Raising a lower bound with batches of operators: 6 electrons in 5 orbitals of the molecule CC#CC(C)=N with its C3–C4–N–H13 dihedral at 88°

The molecule C₅H₇N (SMILES CC#CC(C)=N, with its heavy atoms numbered from the left), turned about its C4–N bond so that the dihedral C3–C4–N–H13 is 88° (from 0°). Bond lengths in Å: C2–C3 1.20; C3–C4 1.43. We keep 6 electrons in 5 localized RHF/6-31G* orbitals, and freeze the other 38. Filled in the mean field: 1 = σ(C3–C4), 2 = π(C2–C3), 3 = p(N). Empty: 4 = π*(C2–C3), 5 = σ*(C3–C4).

Let a_p and b_p remove an up and a down electron from orbital p, and E_pq = a_p†a_q + b_p†b_q. Then H = Σ h_pq E_pq + ½ Σ (pq|rs) (E_pq E_rs − δ_qr E_ps) is defined by these rounded integrals, with h_pq = h_qp and (pq|rs) = (qp|rs) = (rs|pq). Any others are set to zero. That can drop small repulsion integrals, apart from their mean field, which we add to h. With that and the rounding, this H is only a model of the active space. Energies are in millihartree.
h11 = −2904, h22 = −2000, h33 = −1928, h44 = −1677, h55 = −1757, h12 = 29, h13 = −41, h14 = −26, h15 = −54, h23 = 33, h24 = 288, h25 = −2, h34 = 1, h35 = 67, h45 = 6
(11|11) = 745, (11|22) = 373, (11|33) = 288, (11|44) = 419, (11|55) = 680, (22|22) = 488, (22|33) = 184, (22|44) = 492, (22|55) = 363, (33|33) = 629, (33|44) = 194, (33|55) = 321, (44|44) = 526, (44|55) = 406, (55|55) = 681
(12|12) = 18, (13|13) = 5, (14|14) = 30, (15|15) = 152, (24|24) = 136, (25|25) = 12, (34|34) = 4, (35|35) = 19, (45|45) = 25
(11|12) = −3, (11|13) = −15, (11|14) = 5, (11|15) = 5, (11|23) = −9, (11|24) = −124, (11|25) = 4, (11|34) = 6, (11|35) = −47, (11|45) = 4, (22|13) = −13, (22|15) = 74, (22|23) = 5, (22|24) = 5, (22|25) = −2, (22|34) = 16, (22|35) = −24, (22|45) = 3, (33|12) = −10, (33|13) = 17, (33|14) = 9, (33|15) = −42, (33|23) = −3, (33|24) = −33, (33|34) = −32, (33|35) = 54, (44|13) = −16, (44|15) = 88, (44|23) = 4, (44|24) = −5, (44|25) = −2, (44|34) = 17, (44|35) = −28, (44|45) = 4, (55|12) = −4, (55|13) = −8, (55|14) = 5, (55|15) = −19, (55|23) = −8, (55|24) = −117, (55|25) = 3, (55|35) = −43, (55|45) = 4
(12|13) = −4, (12|14) = −22, (12|15) = 3, (12|25) = 13, (12|34) = 3, (12|45) = −19, (13|14) = 4, (13|15) = −18, (13|24) = 6, (13|34) = −2, (13|35) = 2, (13|45) = 3, (14|23) = 2, (14|25) = −17, (14|34) = −4, (14|45) = 26, (15|24) = −35, (15|25) = −2, (15|34) = 6, (15|35) = −5, (23|24) = 8, (23|25) = −2, (23|45) = 2, (24|34) = 4, (24|35) = 11, (25|34) = 2, (25|45) = −17, (34|35) = −6, (34|45) = −3

E₀ is the lowest energy of this finite-basis H for N↑ = 3 up and N↓ = 3 down electrons. Write u_p = a_p†a_p and d_p = b_p†b_p for the occupations. ⟨H⟩ is linear in the moments, the expectation values of normal-ordered products, which make up the reduced density matrices (RDMs). As H is real, we can take the state to be real, so that a product and its adjoint have the same moment. We also average every state over exchanging up and down, so that ⟨d1⟩ = ⟨u1⟩ and so on. Minimizing ⟨H⟩ over all values of the moments that meet a chosen set of necessary conditions is a semidefinite program, and gives a lower bound (the variational 2-RDM method, or bootstrap).

The N-representability conditions that we impose are:
- Sum rules: ⟨(N↑ − 3)X⟩ = ⟨(N↓ − 3)X⟩ = 0, where X is 1, a_p†a_q or b_p†b_q.
- Box bounds: a product of occupations has a moment between 0 and 1, and any other moment is within ±0.5.
- ⟨A†A⟩ ≥ 0 for each single operator A that is a product of one or two creators or annihilators.
- The square O†O has ⟨O†O⟩ ≥ 0 for every real combination O of the operators in a chosen basis, so that their moment matrix ⟨A†B⟩ is positive semidefinite. It has a block for each way of changing N↑ and N↓, up to exchanging them: a†a (with b†b and 1), a†b, aa, ba, a†a†, a†b†, a and a†. Complete blocks give the P (pair), Q (hole pair) and G (particle–hole) conditions.

This H is small enough to diagonalize, so we do that first. To make a trial state, we take the main kets of the exact lowest state, and optimize and round their amplitudes. This trial state, which we don't normalize, gives an upper bound. In its kets, pq creates the singlet pair a_p†b_q† + a_q†b_p†, and pp creates a_p†b_p†.
ψ = 500|11 22 33⟩ − 75|11 33 44⟩ − 33|22 33 55⟩ − 8|12 33 45⟩ − 6|22 33 44⟩ + 5|33 44 55⟩ − 4|11 22 55⟩ + 4|11 23 44⟩ − 3|11 24 35⟩ + 2|11 22 45⟩ − 2|13 22 55⟩ − 2|15 22 34⟩ + 2|15 24 33⟩
Its energy is U ≈ −8501.480, and its correlation energy, counted from its first ket, is 33. The orbitals hold 1.99, 1.95, 2.00, 0.05 and 0.01 electrons. By the gap we mean U minus the lower bound, and by a gain or loss a rise or fall of the lower bound. We also solve with complete blocks beforehand, and use that bound and E₀ to judge our progress and decide when to stop.

We start with these operators in the basis:
Complete blocks: a†a, a†b
The bound is then −8507.10.

For a large molecule, one solve for each operator is too slow, so here we add batches of up to 7. A candidate is an operator or small group that would give its block a negative eigenvalue at the minimizer, and its square is that of the lowest eigenvector. In each round we shortlist up to 80 candidates, by cheap estimates that use ψ. Choices are made before rounding, and ties or very near ties are broken arbitrarily. Gains, losses and computed bounds follow from the rounded gaps, so a very small gain or loss shows as zero. Moments, matrix entries, weights and other diagnostics are each rounded from unrounded values, so they can disagree in the last digits, or show as zero when small. Numbers are computed in floating point unless they are called proved. Proved bounds are rounded outwards, and the windows between them come from the printed numbers, as do percentages. By the minimizer we mean the optimal moments, taken near their analytic centre if they aren't unique.

If a square averages to −v at the minimizer, forcing it up to zero should raise the bound by about kv²/2, where k is its stiffness. A new operator often gains more than that, since it allows other squares too. One extra solve gives the stiffness of every square: 1/k = gᵀ(∇²Φ)⁻¹g, where g is the gradient of that average with respect to the independent moments, and Φ = −μ Σ log det is the interior-point solver's barrier, summed over the blocks and scalar inequalities, at the central path's point with μ = gap/200.

Candidates can overlap, if they push the minimizer the same way. With C_ij = g_iᵀ(∇²Φ)⁻¹g_j, the overlap of two is C_ij/√(C_ii C_jj), and a batch's joint estimate is the maximum of w·v − wᵀCw/2 over weights w ≥ 0. We fill batches in several ways: by violation per operator, by estimate per operator, by whatever adds most to the joint estimate per operator, and by estimate within each of the two most promising blocks, if that gives a full batch that is new. We then solve again for each batch and keep the best. The gains of single candidates and pairs are shown only for comparison, and the pairs are mostly those with the lowest and highest overlaps.

The dual solution is a certificate: it writes ⟨H⟩ as the bound plus nonnegative terms, such as weighted squares. A term's slack is its value in ψ, so the slacks add up to the gap and show where the bound, or ψ, falls short. In a tight certificate, an operator's square can therefore have a large weight only if the operator nearly annihilates ψ. A certificate's split into squares isn't unique, so squares that we quote in different places can come from different splits.

Round 1. The gap is 5.62.
Slack in each block or other part of the certificate, leaving out any that rounds to zero: single operators 0.4, a†a 3.7, a†b 1.5.
Terms with most slack, taking at most one from each block: the square of a4†a5 + b4†b5 + 0.56 a1†a4 − 1.1 + … with weight 135 has 1.6; the square of a1†b4 − 0.64 a2†b5 + 0.34 a4†b5 − 0.28 a1†b5 + … with weight 145 has 0.9.
The candidates in any of the batches:
add | lowest eigenvector of the enlarged matrix | eigenvalue −v | eigenvector's square in ψ | k | kv²/2 | gain
b1a1, b2a2, b4a4, b5a5 | 0.7 b4a4 + 0.7 b5a5 + 0.1 b2a2 + 0.1 b1a1 | −0.018 | 0.0048 | 8100 | 1.3 | 1.63
b2a2, b4a4, b5a5 | 0.8 b4a4 + 0.6 b5a5 + 0.2 b2a2 | −0.0058 | 0.0044 | 12000 | 0.20 | 0.32
a1†b1†, a2†b2†, a4†b4†, a5†b5† | 0.7 a1†b1† + 0.7 a2†b2† + 0.2 a4†b4† + 0.1 a5†b5† | −0.018 | 0.0047 | 6500 | 1.1 | 2.35
a1†b1†, a4†b4†, a5†b5† | a1†b1† + 0.08 a5†b5† + 0.08 a4†b4† | −0.0057 | 0.0042 | 77000 | 1.3 | 2.10
Some pairs of them:
one | other | overlap | gain from both
b1a1, b2a2, b4a4, b5a5 | a1†b1†, a2†b2†, a4†b4†, a5†b5† | 0.57 | 2.60
b1a1, b2a2, b4a4, b5a5 | a1†b1†, a4†b4†, a5†b5† | 0.51 | 2.38
b2a2, b4a4, b5a5 | a1†b1†, a4†b4†, a5†b5† | 0.22 | 2.15
The batches:
filled by | candidates | sum of estimates | joint estimate | gain
most violated | a1†b1†, a2†b2†, a4†b4†, a5†b5†; b2a2, b4a4, b5a5 | 1.30 | 1.1 | 2.35
highest estimates | a1†b1†, a4†b4†, a5†b5†; b1a1, b2a2, b4a4, b5a5 | 2.6 | 1.7 | 2.38
best joint estimate | a1†b1†, a4†b4†, a5†b5†; b1a1, b2a2, b4a4, b5a5 | 2.6 | 1.7 | 2.38
We keep b1a1, b2a2, b4a4, b5a5, a1†b1†, a4†b4† and a5†b5†. To see why b5a5 and b1a1 go together, note that b5a5|22 33 55⟩ = b1a1|11 22 33⟩. These kets have amplitudes −33 and 500 in ψ, so they cancel in b5a5 + 0.066 b1a1. Its square averages to 0.000095 in ψ, against 0.0044 for b5a5 alone. The new certificate has b1a1 in the square of b5a5 + 0.49 b4a4 + 0.09 b2a2 + 0.08 b1a1, with weight 81.

Round 2. The gap is 3.24.
Slack by part: single operators 0.16, a†a 1.94, a†b 0.90, ba 0.05, a†b† 0.19.
Terms with most slack: the square of a4†a5 + b4†b5 + 0.45 u4 − 1.35 + … with weight 126 has 1.0; the square of a1†b1 + 0.15 a5†b5 + 0.13 a3†b1 − 0.11 a1†b3 + … with weight 889 has 0.6.
The candidates in any of the batches:
add | eigenvector | −v | in ψ | k | kv²/2 | gain
b3a1 | 0.8 b4a4 + 0.6 b5a5 + 0.1 b2a2 − 0.016 b3a1 + … | −0.00020 | 0.00069 | 430000 | 0.01 | 0.01
b5a1 | 0.7 b4a4 − 0.7 b5a1 + 0.1 b2a2 + 0.1 b5a5 + … | −0.00059 | 0.00045 | 120000 | 0.02 | 0.03
b4a2 | 0.8 b5a5 − 0.6 b4a2 + 0.06 b1a1 + 0.05 b4a4 + … | −0.0014 | 0.00049 | 30000 | 0.03 | 0.04
b1a3 | 0.8 b4a4 + 0.6 b5a5 + 0.1 b2a2 − 0.016 b1a3 + … | −0.00020 | 0.00069 | 430000 | 0.01 | 0.01
b3a3 | b5a5 + 0.3 b4a4 + 0.08 b1a1 + 0.03 b3a3 + … | −0.00070 | 0.00081 | 370000 | 0.09 | 0.10
b2a4 | 0.8 b5a5 − 0.6 b2a4 + 0.06 b1a1 + 0.05 b4a4 + … | −0.0014 | 0.00049 | 30000 | 0.03 | 0.04
b1a5 | 0.7 b4a4 − 0.7 b1a5 + 0.1 b2a2 + 0.1 b5a5 + … | −0.00059 | 0.00045 | 120000 | 0.02 | 0.03
a1†a5†, a2†a4† | 0.7 a2†a4† − 0.7 a1†a5† | −0.00084 | 0.00013 | 300000 | 0.11 | 0.15
a1†b3† | 0.9 a1†b1† − 0.3 a1†b3† + 0.07 a5†b5† + 0.03 a4†b4† | −0.000054 | 0.00034 | 1600000 | <0.01 | 0.01
a2†b2† | 0.7 a2†b2† + 0.7 a1†b1† + 0.1 a4†b4† + 0.06 a5†b5† | −0.0045 | 0.00039 | 15000 | 0.15 | 0.22
a2†b3† | 0.9 a1†b1† + 0.5 a2†b3† + 0.06 a5†b5† + 0.03 a4†b4† | −0.00032 | 0.00018 | 110000 | 0.01 | 0.02
a2†b4† | 0.7 a1†b1† − 0.7 a2†b4† + 0.05 a5†b5† + … | −0.0020 | 0.00042 | 23000 | 0.05 | 0.05
a3†b2† | 0.9 a1†b1† + 0.5 a3†b2† + 0.06 a5†b5† + 0.03 a4†b4† | −0.00032 | 0.00018 | 110000 | 0.01 | 0.02
a3†b3† | 0.8 a3†b3† + 0.6 a1†b1† + 0.07 a5†b5† + … | −0.0023 | 0.00052 | 50000 | 0.13 | 0.31
a4†b2† | 0.7 a1†b1† − 0.7 a4†b2† + 0.05 a5†b5† + … | −0.0020 | 0.00042 | 23000 | 0.05 | 0.05
Some pairs of them:
one | other | overlap | gain from both
b3a3 | b1a5 | −0.04 | 0.12
a1†a5†, a2†a4† | a2†b2† | −0.28 | 0.41
a2†b3† | a3†b2† | 1.00 | 0.02
a2†b4† | a4†b2† | 1.00 | 0.05
The batches:
filled by | candidates | sum of estimates | joint estimate | gain
most violated | a2†b2†; a3†b3†; a2†b4†; a4†b2†; b4a2; b2a4; b3a3 | 0.53 | 0.32 | 0.63
highest estimates | a2†b2†; a3†b3†; b3a3; a1†a5†, a2†a4†; a2†b4†; a4†b2† | 0.58 | 0.53 | 0.81
best joint estimate | a2†b2†; a3†b3†; a1†a5†, a2†a4†; b4a2; b3a1; a2†b4† | 0.48 | 0.60 | 0.88
block a†b† only | a2†b2†; a3†b3†; a2†b4†; a4†b2†; a2†b3†; a3†b2†; a1†b3† | 0.40 | 0.33 | 0.69
block ba only | b3a3; b4a2; b2a4; b5a1; b1a5; b3a1; b1a3 | 0.21 | 0.14 | 0.25
We keep b3a1, b4a2, a1†a5†, a2†a4†, a2†b2†, a2†b4† and a3†b3†.

Round 3. The gap is 2.362.
Terms with most slack: the square of a4†a5 + b4†b5 + 0.69 a1†a2 − 0.82 + … with weight 69 has 0.7; the square of a1†b1 − 0.48 a1†b5 + 0.43 a5†b5 − 0.18 a3†b1 + … with weight 426 has 0.26.
The candidates in any of the batches:
add | eigenvector | −v | in ψ | k | kv²/2 | gain
b5a1 | 0.7 b5a1 − 0.7 b4a2 + 0.1 b5a5 + 0.05 b4a4 + … | −0.0014 | 0.00043 | 230000 | 0.23 | 0.180
b3a2 | 0.8 b4a4 + 0.6 b5a5 − 0.2 b4a2 + 0.008 b3a2 + … | −0.000055 | 0.00038 | 1300000 | 0.002 | 0.006
b1a3 | 0.9 b4a4 + 0.4 b5a5 − 0.1 b4a2 − 0.014 b1a3 + … | −0.00019 | 0.00060 | 760000 | 0.014 | 0.019
b2a3 | 0.8 b4a4 + 0.6 b5a5 − 0.2 b4a2 + 0.008 b2a3 + … | −0.000055 | 0.00038 | 1300000 | 0.002 | 0.006
b3a3 | 0.8 b5a5 + 0.5 b4a4 − 0.3 b4a2 + 0.009 b3a3 + … | −0.000073 | 0.00028 | 1100000 | 0.003 | 0.008
b2a4, b1a5 | 0.7 b1a5 − 0.6 b2a4 + 0.2 b5a5 − 0.1 b4a2 + … | −0.0014 | 0.00045 | 200000 | 0.20 | 0.184
a3†a5† | 0.8 a2†a4† + 0.6 a3†a5† − 0.2 a1†a5† | −0.00018 | 0.00014 | 210000 | 0.003 | 0.011
a1†b3† | 0.7 a2†b2† − 0.7 a1†b3† + 0.1 a4†b4† + 0.06 a1†b1† + … | −0.0021 | 0.00020 | 23000 | 0.051 | 0.076
a1†b5† | 0.7 a1†b5† − 0.7 a2†b4† − 0.07 a3†b3† + 0.03 a2†b2† + … | −0.0017 | 0.00030 | 230000 | 0.33 | 0.262
a3†b1† | 0.7 a2†b2† − 0.7 a3†b1† + 0.1 a4†b4† + 0.06 a1†b1† + … | −0.0021 | 0.00020 | 23000 | 0.051 | 0.076
a3†b4† | 0.6 a3†b4† − 0.6 a3†b3† + 0.4 a2†b4† − 0.3 a1†b1† + … | −0.00010 | 0.00014 | 430000 | 0.002 | 0.007
a3†b5† | 0.7 a3†b3† + 0.6 a3†b5† + 0.4 a2†b4† + 0.09 a2†b2† + … | −0.00017 | 0.00016 | 430000 | 0.006 | 0.019
a4†b2†, a5†b1† | 0.7 a5†b1† − 0.7 a4†b2† − 0.07 a2†b4† − 0.07 a3†b3† + … | −0.0017 | 0.00032 | 210000 | 0.30 | 0.280
a4†b5† | a3†b3† + 0.2 a2†b2† − 0.06 a1†b1† − 0.014 a4†b5† + … | −0.00018 | 0.00013 | 1900000 | 0.031 | 0.063
a5†b4† | a3†b3† + 0.2 a2†b2† − 0.06 a1†b1† − 0.014 a5†b4† + … | −0.00019 | 0.00013 | 1900000 | 0.034 | 0.063
Some pairs of them:
one | other | overlap | gain from both
b3a3 | b2a4, b1a5 | 0.11 | 0.189
a3†a5† | a1†b3† | −0.34 | 0.093
a1†b3† | a3†b1† | 1.00 | 0.079
a4†b5† | a5†b4† | 1.00 | 0.087
The batches:
filled by | candidates | sum of estimates | joint estimate | gain
most violated | a1†b3†; a3†b1†; a1†b5†; b5a1; a4†b2†, a5†b1†; b1a3 | 0.976 | 0.40 | 0.380
highest estimates | a1†b5†; b5a1; a4†b2†, a5†b1†; b2a4, b1a5; a3†b1† | 1.111 | 0.40 | 0.376
best joint estimate | a1†b5†; a3†b1†; a5†b4†; a3†a5†; b3a3; a3†b4†; a3†b5† | 0.429 | 0.51 | 0.458
block a†b† only | a1†b5†; a4†b2†, a5†b1†; a3†b1†; a1†b3†; a5†b4†; a4†b5† | 0.797 | 0.44 | 0.462
block ba only | b5a1; b2a4, b1a5; b1a3; b3a3; b2a3; b3a2 | 0.451 | 0.22 | 0.231
We keep a1†b3†, a1†b5†, a3†b1†, a4†b2†, a4†b5†, a5†b1† and a5†b4†.

With 21 operators added, the bound is −8503.380 and the gap is 1.900. We stop here, because little is left to gain in this way.

To judge what completing one block would gain, we can add up kv²/2 over the negative eigenvectors that it would have at the last minimizer:
block | lowest eigenvalue | Σ kv²/2 | gain
aa | 0.0001 | 0 | 0.000
ba | −0.00044 | 0.022 | 0.049
a†a† | −0.00037 | 0.004 | 0.028
a†b† | −0.0010 | 0.041 | 0.151
Completing every block, which gives all of P, Q and G, would leave a gap of 1.664. Adding the T1 and T2 conditions as well, ⟨O†O + OO†⟩ ≥ 0 for every cubic O, would leave 0.217.

The sum-of-squares certificate for the conditions that we chose, rounded to rational numbers and verified in exact arithmetic, proves E₀ ≥ −8503.381. These are some of its main squares:
weight | operator | slack
554 | a1†a5 + 0.57 b1†b5 + 0.2 u2 − 0.27 + … | 0.06
504 | a1†b5 + 0.3 a3†b5 − 0.13 a2†b4 − 0.12 a4†b4 + … | 0.03
264 | d1 + 0.6 d5 + 0.53 b3†b1 − 0.57 + … | 0.16
217 | b2†b4 + 0.58 a2†a4 + 0.26 a3†a1 + 0.18 b3†b1 + … | 0.04
155 | a2†b4 + 0.19 a3†b2 + 0.19 a3†b5 − 0.16 a4†b2 + … | 0.02
143 | a2†a4 + 0.24 b3†b1 + 0.15 b4†b2 − 0.12 b3†b5 + … | 0.02
Since a1†a5 puts an electron into the nearly full σ(C3–C4), it nearly annihilates ψ, and its square averages to only 0.0048 there.
Since a1†b5 puts an electron into the nearly full σ(C3–C4), it nearly annihilates ψ, and its square averages to only 0.0046 there.
Note that d1|11 22 33⟩ = |11 22 33⟩. So this ket of ψ is annihilated by d1 − 1. Its square averages to 0.005 in ψ, against 1.0 for d1 alone.

With the trial state, we have proved −8503.381 ≤ E₀ ≤ −8501.480, a window of 1.901, or 5.8% of ψ's correlation energy. Our earlier diagonalization gave E₀ ≈ −8501.696, so the lower bound is off by 1.685 and the upper by 0.216.